Which of P, Q, G, T1 and T2 are needed: 8 electrons in 7 orbitals of the molecule C[SiH]=N with its Si–N–H8 angle at 180°

The molecule CH₅NSi (SMILES C[SiH]=N), with its Si–N–H8 angle set to 180°. Its heavy atoms lie in the xy plane. Bond lengths in Å: Si–N 1.61; N–H8 1.01. We keep 8 electrons in 7 atom-centred combinations of RHF/6-31G* orbitals, and freeze the other 24. They are 1 = sp(N→H8), 2 = s(H8), 3 = sp(Si→N), 4 = sp(N→Si), 5 = p(N), 6 = pz(Si), 7 = pz(N).

H = Σ h_pq E_pq + ½ Σ (pq|rs)(E_pq E_rs − δ_qr E_ps), where E_pq = a_p†a_q + b_p†b_q, and a and b annihilate up and down electrons. Our bounds are for this finite model, defined by these rounded integrals, with h_pq = h_qp, (pq|rs) = (qp|rs) = (rs|pq) and all others zero. Repulsion integrals under 6 were replaced by their mean field. All energies are in millihartree.
h11 = −4555, h22 = −2901, h33 = −2615, h44 = −4598, h55 = −3927, h66 = −2166, h77 = −4108, h12 = −399, h13 = −110, h14 = −63, h15 = 4, h23 = −103, h24 = −200, h25 = 22, h34 = −521, h35 = 80, h45 = 57, h67 = −83
(11|11) = 965, (11|22) = 535, (11|33) = 329, (11|44) = 653, (11|55) = 624, (11|66) = 253, (11|77) = 689, (22|22) = 797, (22|33) = 223, (22|44) = 350, (22|55) = 372, (22|66) = 184, (22|77) = 397, (33|33) = 444, (33|44) = 434, (33|55) = 360, (33|66) = 366, (33|77) = 357, (44|44) = 904, (44|55) = 625, (44|66) = 316, (44|77) = 675, (55|55) = 584, (55|66) = 277, (55|77) = 562, (66|66) = 379, (66|77) = 280, (77|77) = 673
(12|12) = 15, (13|13) = 13, (14|14) = 30, (15|15) = 62, (17|17) = 76, (24|24) = 13, (27|27) = 6, (34|34) = 16, (35|35) = 25, (36|36) = 48, (37|37) = 11, (45|45) = 81, (47|47) = 96, (57|57) = 31, (67|67) = 7
(11|13) = 66, (11|14) = 12, (11|23) = −7, (11|24) = 16, (11|35) = −11, (11|45) = 8, (11|67) = −23, (22|12) = 22, (22|13) = 34, (22|14) = 10, (22|23) = −13, (22|24) = −37, (22|34) = 8, (22|45) = 7, (33|12) = −7, (33|13) = −26, (33|14) = −26, (33|15) = 6, (33|24) = 25, (33|34) = 28, (33|67) = 9, (44|12) = −33, (44|13) = 11, (44|14) = −58, (44|15) = 19, (44|23) = −6, (44|24) = 70, (44|25) = −6, (44|34) = 21, (44|35) = −7, (44|67) = −6, (55|12) = −11, (55|13) = 21, (55|15) = −10, (55|24) = 29, (55|34) = 18, (55|35) = −15, (55|45) = −19, (66|13) = −19, (66|14) = −13, (66|24) = 15, (66|34) = 8, (77|12) = −13, (77|13) = 29, (77|24) = 31, (77|34) = 15, (77|35) = −10, (77|45) = −6, (77|67) = −10
(12|24) = −6, (13|34) = −7, (14|15) = 6, (14|24) = −12, (14|45) = 14, (15|35) = 10, (15|45) = 36, (16|17) = −10, (16|36) = −7, (16|47) = −8, (17|36) = 7, (17|37) = 11, (17|47) = 47, (17|57) = −6, (25|45) = 7, (27|47) = 7, (34|67) = 7, (35|45) = 20, (36|37) = 16, (36|47) = 22, (37|47) = 15, (47|57) = −8

We want the energy E of the lowest singlet to within 1. In which order should the standard conditions be added, and which make others redundant? The variational 2-RDM (two-electron reduced density matrix) lower bound, or bootstrap, is a semidefinite program. Its unknowns are the one- and two-body moments (expectation values), and it minimizes ⟨H⟩ under conditions that the true state meets. The moments that it finds, the minimizer, need not be those of any state. They can be taken real, and averaged over spin rotations and the changes of orbitals' signs that leave H unchanged. They obey the sum rules ⟨N⟩ = 8, ⟨E_pq N⟩ = 8⟨E_pq⟩ and ⟨S²⟩ = 0, with ⟨b_p†a_q S₊⟩ = 0 since S₊ = Σ a_p†b_p annihilates a singlet. The usual conditions are ⟨O†O⟩ ≥ 0 for every O that removes two electrons (the P condition), adds two (Q) or moves one (G), and each splits into a singlet and a triplet block by the spin of O. We start with Q alone. We leave aside doublet T2, which is by far the largest block. At each step we try several further conditions, and keep the cheapest that meets the target, or else the cheapest that gains at least two thirds as much as the best.

For orbital 1, say, α1 = a1†a1, β1 = b1†b1, α1′ = 1 − α1, n1 = E11, m1 = 2 − n1, q1 = n1 − 1, S1 is its spin, and z1 and s1 project on zero and single occupation. A configuration lists the number of electrons in each orbital. The upper bound comes from a trial state, here the lowest singlet eigenvector, at −18801.925. Its main configurations, with their weights rounded down, are 1102211 16.2%, 1111211 13.4%, 1111202 10.4%, 2002211 10.1%, 2011211 10.0%, 1102202 7.7%. Numbers are computed in floating point unless they are called proved. Proved bounds are rounded outwards. Unproved energies and gains can be off by 1 in their last digit, as we round them so that they add up. Working uses the printed numbers, an expectation value given without working uses the unrounded moments, and a 0 may be a small number rounded.

Step 1. Q alone gives −20658.145, which leaves a gap of 1856.220. We show a few of the moments, rounded, in units of 10⁻³. We mostly pick ones that differ a lot from the trial state's, or that a test below depends on.
moment | meaning | trial state | minimizer
s2 | s(H8) singly occupied | 542 | 1999
s3 | sp(Si→N) singly occupied | 463 | 2341
q1q3 | excess electrons in sp(N→H8) times excess electrons in sp(Si→N) | −77 | 2061
q2q3 | excess electrons in s(H8) times excess electrons in sp(Si→N) | 75 | 4008
S2·S3 | spin correlation of s(H8) and sp(Si→N) | −1 | −1111
E21 | an electron from sp(N→H8) to s(H8) | 946 | 1367
E21n2 | an electron from sp(N→H8) to s(H8), times electrons in s(H8) | 328 | 1371
Against the trial state, the minimizer changes the terms of H that move no electrons by −1489.92. Among the others, it saves most on moving an electron from sp(N→H8) to s(H8) (−305.06), then an electron from sp(Si→N) to sp(N→Si) (−190.31).

To find the numbered tests, we scan thousands of simple inequalities at the minimizer, and pick a few that it breaks, favouring short ones with a large estimated gain.

(1) This tests the amplitude for moving an electron from sp(N→H8) to s(H8) with the P operators u = a1b2 and v = a2b2.
⟨u†u⟩ = ⟨α1β2⟩ = ⟨¼ + ¼ q1 + ¼ q2 + ¼ q1q2 − ⅓ S1·S2⟩ = 250 + ¼(14) + ¼(−1002) + ¼(−1974) − ⅓(−3) = −489.5, which is already impossible
⟨v†v⟩ = ⟨α2β2⟩ = ⟨½ + ½ q2 − ½ s2⟩ = 500 + ½(−1002) − ½(1999) = −1000.5, which is already impossible
⟨u†v⟩ = ⟨a2†a1β2⟩ = ⟨½ E21n2⟩ = ½(1371) = 685.5
For O = u − v, ⟨O†O⟩ = −489.5 + (−1000.5) − 2(685.5) = −2861, which is impossible. The trial state gives 44.

(2) An odd number of electrons in sp(N→H8), s(H8) and sp(Si→N) leaves a net spin. With Y = q1 + q2 − q3 and T = S1 + S2 + S3, Y + 2Tz is odd, so its square is at least 1, and averaging over rotations gives 3Y² + 4T² ≥ 3.
⟨Y²⟩ = ⟨3 − s1 − s2 − s3 + 2 q1q2 − 2 q1q3 − 2 q2q3⟩ = 3000 − 974 − 1999 − 2341 + 2(−1974) − 2(2061) − 2(4008) = −18400
⟨T²⟩ = ⟨¾ s1 + ¾ s2 + ¾ s3 + 2 S1·S2 + 2 S1·S3 + 2 S2·S3⟩ = ¾(974) + ¾(1999) + ¾(2341) + 2(−3) + 2(−651) + 2(−1111) = 455.5
⟨3Y² + 4T² − 3⟩ = 3(−18400) + 4(455.5) − 3000 = −56378, which is impossible. The trial state gives 26.6.

Erdahl's T1 condition is ⟨O†O + OO†⟩ ≥ 0 for any sum O of products of three annihilators. The three-body terms cancel. T2 is like T1, but for products of a creator followed by two annihilators. Doublet or quartet limits O to that spin.
A condition's cost is its number of Lagrange multipliers: one for an equation or inequality, and r(r + 1)/2 for each spin block with r rows, which makes 3724 for P, Q and G. Its least eigenvalue is that of its matrix at the current minimizer, in the moments' units, with a row for each distinct product of operators. Its gain is the rise in the bound when we add it and solve again.
condition | cost | least eigenvalue | gain
singlet P | 406 | −1966 | 1508.148
triplet P | 231 | −499 | 1091.363
singlet G | 1225 | −5929 | 1841.199
triplet G | 1225 | −2965 | 1679.524
doublet T1 | 6328 | −1982 | 1813.713
quartet T1 | 630 | −500 | 1116.068
quartet T2 | 10878 | −2965 | 1803.235
We keep singlet P, and the gap falls to 348.072.

Step 2.
moment | meaning | trial state | minimizer
s6 | pz(Si) singly occupied | 586 | 939
q3q6 | excess electrons in sp(Si→N) times excess electrons in pz(Si) | 67 | −1096
q6q7 | excess electrons in pz(Si) times excess electrons in pz(N) | −413 | 1011
E43q6 | an electron from sp(Si→N) to sp(N→Si), times excess electrons in pz(Si) | −314 | 369
E71E63 | electrons from sp(N→H8) to pz(N) and from sp(Si→N) to pz(Si) | 3 | −1253

(3) This tests the amplitude for moving an electron from sp(Si→N) to sp(N→Si) with the P operators u = a3a6 and v = a4a6.
⟨u†u⟩ = ⟨α3α6⟩ = ⟨¼ + ¼ q3 + ¼ q6 + ¼ q3q6 + ⅓ S3·S6⟩ = 250 + ¼(−429) + ¼(−59) + ¼(−1096) + ⅓(−186) = −208, which is already impossible
⟨v†v⟩ = ⟨α4α6⟩ = ⟨¼ + ¼ q4 + ¼ q6 + ¼ q4q6 + ⅓ S4·S6⟩ = 250 + ¼(409) + ¼(−59) + ¼(−51) + ⅓(−150) ≈ 275
⟨u†v⟩ = ⟨a4†a3α6⟩ = ⟨⅙ E43 + ⅙ E43q6 − ⅙ E63E46⟩ = ⅙(827) + ⅙(369) − ⅙(−926) ≈ 354
For O = 2u − v, ⟨O†O⟩ = 4(−208) + 275 − 4(354) = −1973, which is impossible. The trial state gives 23.

(4) This tests the spins and occupations of sp(Si→N) and pz(Si) with the G operators u = β3′, v = α6 and w = β6.
⟨u†u⟩ = ⟨β3′⟩ = ⟨½ − ½ q3⟩ = 500 − ½(−429) = 714.5
⟨v†v⟩ = ⟨α6⟩ = ⟨½ + ½ q6⟩ = 500 + ½(−59) = 470.5
⟨w†w⟩ = ⟨β6⟩ = ⟨½ + ½ q6⟩ = 500 + ½(−59) = 470.5
⟨u†v⟩ = ⟨α6 − β3α6⟩ = ⟨¼ − ¼ q3 + ¼ q6 − ¼ q3q6 + ⅓ S3·S6⟩ = 250 − ¼(−429) + ¼(−59) − ¼(−1096) + ⅓(−186) = 554.5
⟨u†w⟩ = ⟨β6 − β3β6⟩ = ⟨¼ − ¼ q3 + ¼ q6 − ¼ q3q6 − ⅓ S3·S6⟩ = 250 − ¼(−429) + ¼(−59) − ¼(−1096) − ⅓(−186) = 678.5
⟨v†w⟩ = ⟨α6β6⟩ = ⟨½ + ½ q6 − ½ s6⟩ = 500 + ½(−59) − ½(939) = 1
For O = u − v − w, ⟨O†O⟩ = 714.5 + 470.5 + 470.5 − 2(554.5) − 2(678.5) + 2(1) = −808.5, which is impossible. The trial state gives 467.

condition | cost | least eigenvalue | gain
triplet P | 231 | −411 | 174.820
singlet G | 1225 | −1223 | 337.269
triplet G | 1225 | −288 | 178.141
doublet T1 | 6328 | −637 | 309.354
quartet T1 | 630 | −426 | 232.213
quartet T2 | 10878 | −648 | 309.683
We keep quartet T1, and the gap falls to 115.859.

Step 3.
moment | meaning | trial state | minimizer
s6 | pz(Si) singly occupied | 586 | 670
q3q6 | excess electrons in sp(Si→N) times excess electrons in pz(Si) | 67 | −194
q3q7 | excess electrons in sp(Si→N) times excess electrons in pz(N) | −68 | 194
q4q6 | excess electrons in sp(N→Si) times excess electrons in pz(Si) | −70 | 193
E31 | an electron from sp(N→H8) to sp(Si→N) | −40 | −33

(5) This tests the amplitude for moving an electron from pz(Si) to pz(N) with the T2 operators u = b4†a6b6, v = b4†b6a7 and w = b4†a7b7, writing (u,v) for ⟨u†v + vu†⟩.
(u,u) = ⟨β4′α6β6 + β4α6′β6′⟩ = ⟨½ − ½ s6 − ½ q4q6⟩ = 500 − ½(670) − ½(193) = 68.5
(v,v) = ⟨β4′β6α7 + β4β6′α7′⟩ = ⟨¼ − ¼ q4q6 − ¼ q4q7 + ¼ q6q7 − ⅓ S4·S6 + ⅓ S4·S7 − ⅓ S6·S7⟩ = 250 − ¼(193) − ¼(−185) + ¼(−332) − ⅓(−16) + ⅓(11) − ⅓(−494) ≈ 339
(w,w) = ⟨β4′α7β7 + β4α7′β7′⟩ = ⟨½ − ½ s7 − ½ q4q7⟩ = 500 − ½(669) − ½(−185) = 258
(u,v) = ⟨a7†a6β4 − a7†a6β6⟩ = ⟨−⅙ E76 + ½ E76m6 + ⅓ E76q4 + ⅙ E46E74⟩ = −⅙(845) + ½(619) + ⅓(388) + ⅙(−598) ≈ 198
(u,w) = ⟨a7†b7†b6a6⟩ = ⟨½ E76²⟩ = ½(212) = 106
(v,w) = ⟨b7†b6β4 − b7†b6α7⟩ = ⟨⅙ E76 − ½ E76n7 + ⅙ E76q4 − ⅙ E46E74⟩ = ⅙(845) − ½(620) + ⅙(388) − ⅙(−598) ≈ −4.8
For O = 2u − v − w, (O,O) = 4(68.5) + 339 + 258 − 4(198) − 4(106) + 2(−4.8) ≈ −355, which is impossible. The trial state gives 140.

(6) This tests the amplitude for moving an electron from pz(Si) to pz(N) with the T1 operators u = a3a6b6, v = a3a6b7 and w = a3a7b7.
(u,u) = ⟨α3α6β6 + α3′α6′β6′⟩ = ⟨½ − ½ s6 + ½ q3q6⟩ = 500 − ½(670) + ½(−194) = 68
(v,v) = ⟨α3α6β7 + α3′α6′β7′⟩ = ⟨¼ + ¼ q3q6 + ¼ q3q7 + ¼ q6q7 + ⅓ S3·S6 − ⅓ S3·S7 − ⅓ S6·S7⟩ = 250 + ¼(−194) + ¼(194) + ¼(−332) + ⅓(10) − ⅓(−16) − ⅓(−494) ≈ 340
(w,w) = ⟨α3α7β7 + α3′α7′β7′⟩ = ⟨½ − ½ s7 + ½ q3q7⟩ = 500 − ½(669) + ½(194) = 262.5
(u,v) = ⟨−b7†b6 + b7†b6α3 + b7†b6α6⟩ = ⟨⅓ E76 − ½ E76m6 + ⅓ E76q3 + ⅙ E36E73⟩ = ⅓(845) − ½(619) + ⅓(−393) + ⅙(−242) ≈ −199
(u,w) = ⟨a7†b7†b6a6⟩ = ⟨½ E76²⟩ = ½(212) = 106
(v,w) = ⟨−a7†a6 + a7†a6α3 + a7†a6β7⟩ = ⟨−⅓ E76 + ½ E76n7 + ⅙ E76q3 − ⅙ E36E73⟩ = −⅓(845) + ½(620) + ⅙(−393) − ⅙(−242) ≈ 3.2
For O = 2u + v − w, (O,O) = 4(68) + 340 + 262.5 + 4(−199) − 4(106) − 2(3.2) ≈ −352, which is impossible. The trial state gives 134.

condition | cost | least eigenvalue | gain
triplet P | 231 | −0.81 | 0.060
singlet G | 1225 | −325 | 107.004
triplet G | 1225 | −21 | 10.435
doublet T1 | 6328 | −89 | 77.174
quartet T2 | 10878 | −89 | 77.506
The last addition has cut the gain of triplet P from 174.820 to 0.060. We keep singlet G, and the gap falls to 8.855.

Step 4. The unit is now 10⁻⁴.
moment | meaning | trial state | minimizer
S1·S2 | spin correlation of sp(N→H8) and s(H8) | −4044 | −4184
S1·S7 | spin correlation of sp(N→H8) and pz(N) | 159 | 423
S2·S7 | spin correlation of s(H8) and pz(N) | −173 | −432
E45² | a pair from p(N) to sp(N→Si) | −101 | −177
E71E26 | electrons from sp(N→H8) to pz(N) and from pz(Si) to s(H8) | −4183 | −3688
Against the trial state, the minimizer changes the terms of H that move no electrons by −10.58. Among the others, it saves most on moving a pair from p(N) to sp(N→Si) (−0.62), then a pair from p(N) to sp(Si→N) (−0.50), then an electron from s(H8) to sp(N→Si) (−0.47).

(7) This tests the amplitude for moving two electrons from sp(N→H8) and pz(Si) to s(H8) and pz(N) with the T1 operators u = a1a2b7, v = a1b1a6 and w = a2b2a7.
(u,u) = ⟨α1α2β7 + α1′α2′β7′⟩ = ⟨¼ + ¼ q1q2 + ¼ q1q7 + ¼ q2q7 + ⅓ S1·S2 − ⅓ S1·S7 − ⅓ S2·S7⟩ = 9
(v,v) = ⟨α1β1α6 + α1′β1′α6′⟩ = ⟨½ − ½ s1 + ½ q1q6⟩ = 1928
(w,w) = ⟨α2β2α7 + α2′β2′α7′⟩ = ⟨½ − ½ s2 + ½ q2q7⟩ = 1911
(u,v) = ⟨−a2†b7†b1a6⟩ = ⟨−⅙ E21E76 − ⅓ E71E26⟩ = −264
(u,w) = ⟨a7†b2†b7a1⟩ = ⟨⅙ E21 + ⅙ E21q7 + ⅓ E71E27⟩ = 85
(v,w) = 0
For O = 16u + 2v − w, (O,O) = 256(9) + 4(1928) + 1911 + 64(−264) − 32(85) − 4(0) = −7689, which is impossible. The trial state gives 8224.

(8) This tests the amplitude for moving two electrons from sp(N→H8) and pz(Si) to s(H8) and pz(N) with the T2 operators u = b1†a1a2, v = b2†a1a2 and w = b7†a1a6.
(u,u) = ⟨α1β1′α2 + α1′β1α2′⟩ = ⟨½ s1 + ⅔ S1·S2⟩ = −8, which is already impossible
(v,v) = ⟨α1α2β2′ + α1′α2′β2⟩ = ⟨½ s2 + ⅔ S1·S2⟩ = −2, which is already impossible
(w,w) = ⟨α1α6β7′ + α1′α6′β7⟩ = ⟨¼ + ¼ q1q6 − ¼ q1q7 − ¼ q6q7 + ⅓ S1·S6 + ⅓ S1·S7 + ⅓ S6·S7⟩ = 1717
(u,v) = ⟨b2†b1 − b2†b1α1 − b2†b1α2⟩ = ⟨−½ E21n2 + ½ E21m1⟩ = 9
(u,w) = ⟨−a2†b7†b1a6⟩ = ⟨−⅙ E21E76 − ⅓ E71E26⟩ = −264
(v,w) = ⟨−a2†b7†b2a6⟩ = ⟨−⅙ E76 − ⅙ E76q2 − ⅓ E26E72⟩ = 108
For O = 6u − 3v + w, (O,O) = 36(−8) + 9(−2) + 1717 − 36(9) + 12(−264) − 6(108) = −2729, which is impossible. The trial state gives 1256.

condition | cost | least eigenvalue | gain
triplet P | 231 | 2.1 | 0.000
triplet G | 1225 | −166 | 3.845
doublet T1 | 6328 | −135 | 6.385
quartet T2 | 10878 | −168 | 7.338
We keep doublet T1, and the gap falls to 2.470.

Step 5.
moment | meaning | trial state | minimizer
z5 | p(N) empty | 7 | 27
S1·S6 | spin correlation of sp(N→H8) and pz(Si) | −171 | −259
S2·S7 | spin correlation of s(H8) and pz(N) | −173 | −264
E45² | a pair from p(N) to sp(N→Si) | −101 | −167
E35m5 | an electron from p(N) to sp(Si→N), times holes in p(N) | −5 | −11

(9) This tests the amplitude for moving an electron from p(N) to sp(Si→N) with the G operators u = b5†a5 and v = b5†a3.
⟨u†u⟩ = ⟨α5β5′⟩ = ⟨½ m5 − z5⟩ = ½(49) − 27 = −2.5, which is already impossible
⟨v†v⟩ = ⟨α3β5′⟩ = ⟨¼ m5 + ¼ q3m5 + ⅓ S3·S5⟩ = ¼(49) + ¼(9) + ⅓(−3) = 13.5
⟨u†v⟩ = ⟨a3†a5β5′⟩ = ⟨½ E35m5⟩ = ½(−11) = −5.5
For O = 3u + v, ⟨O†O⟩ = 9(−2.5) + 13.5 + 6(−5.5) = −42, which is impossible. The trial state gives 10.1.

(10) An odd number of electrons in pz(N) leaves a net spin. With Y = q7 and T = 2 S5 − S7, Y + 2Tz is odd, so 3Y² + 4T² ≥ 3.
⟨Y²⟩ = ⟨1 − s7⟩ = 10000 − 5881 = 4119
⟨T²⟩ = ⟨3 s5 + ¾ s7 − 4 S5·S7⟩ = 3(−5) + ¾(5881) − 4(6) ≈ 4372
⟨3Y² + 4T² − 3⟩ = 3(4119) + 4(4372) − 30000 = −155, which is impossible. The trial state gives 54.

condition | cost | least eigenvalue | gain
triplet P | 231 | 2.7 | 0.000
triplet G | 1225 | −32 | 0.677
quartet T2 | 10878 | −27 | 1.289
We keep quartet T2, and the gap falls to 1.181.

We stop here, at our limit of five steps.

The bound falls short of the target.

T2′ extends T2 by letting each of its two squares add its own single annihilators, on any of the same orbitals, to O.
We are left with singlet Q, triplet Q, singlet P, quartet T1, singlet G, doublet T1 and quartet T2, which cost 20104 and leave 1.181. For comparison, P, Q and G leave 6.005, and all nine blocks leave 1.136. Adding all of T2′ to those, at a cost of 74781, would leave 0.166.

For the conditions that we kept, the Lagrange multipliers write H as a constant plus terms with nonnegative expectation values (a sum-of-squares certificate, too long to print). Rounding them and the trial state, checking in exact arithmetic and rounding the result outwards proves −18803.107 ≤ E ≤ −18801.924.
Evaluating the certificate in the trial state shows where the remaining gap is, rounded so as to add up: 0.118 in singlet Q, 0.001 in triplet Q, 0.053 in singlet P, 0.041 in quartet T1, 0.434 in singlet G, 0.198 in doublet T1 and 0.336 in quartet T2.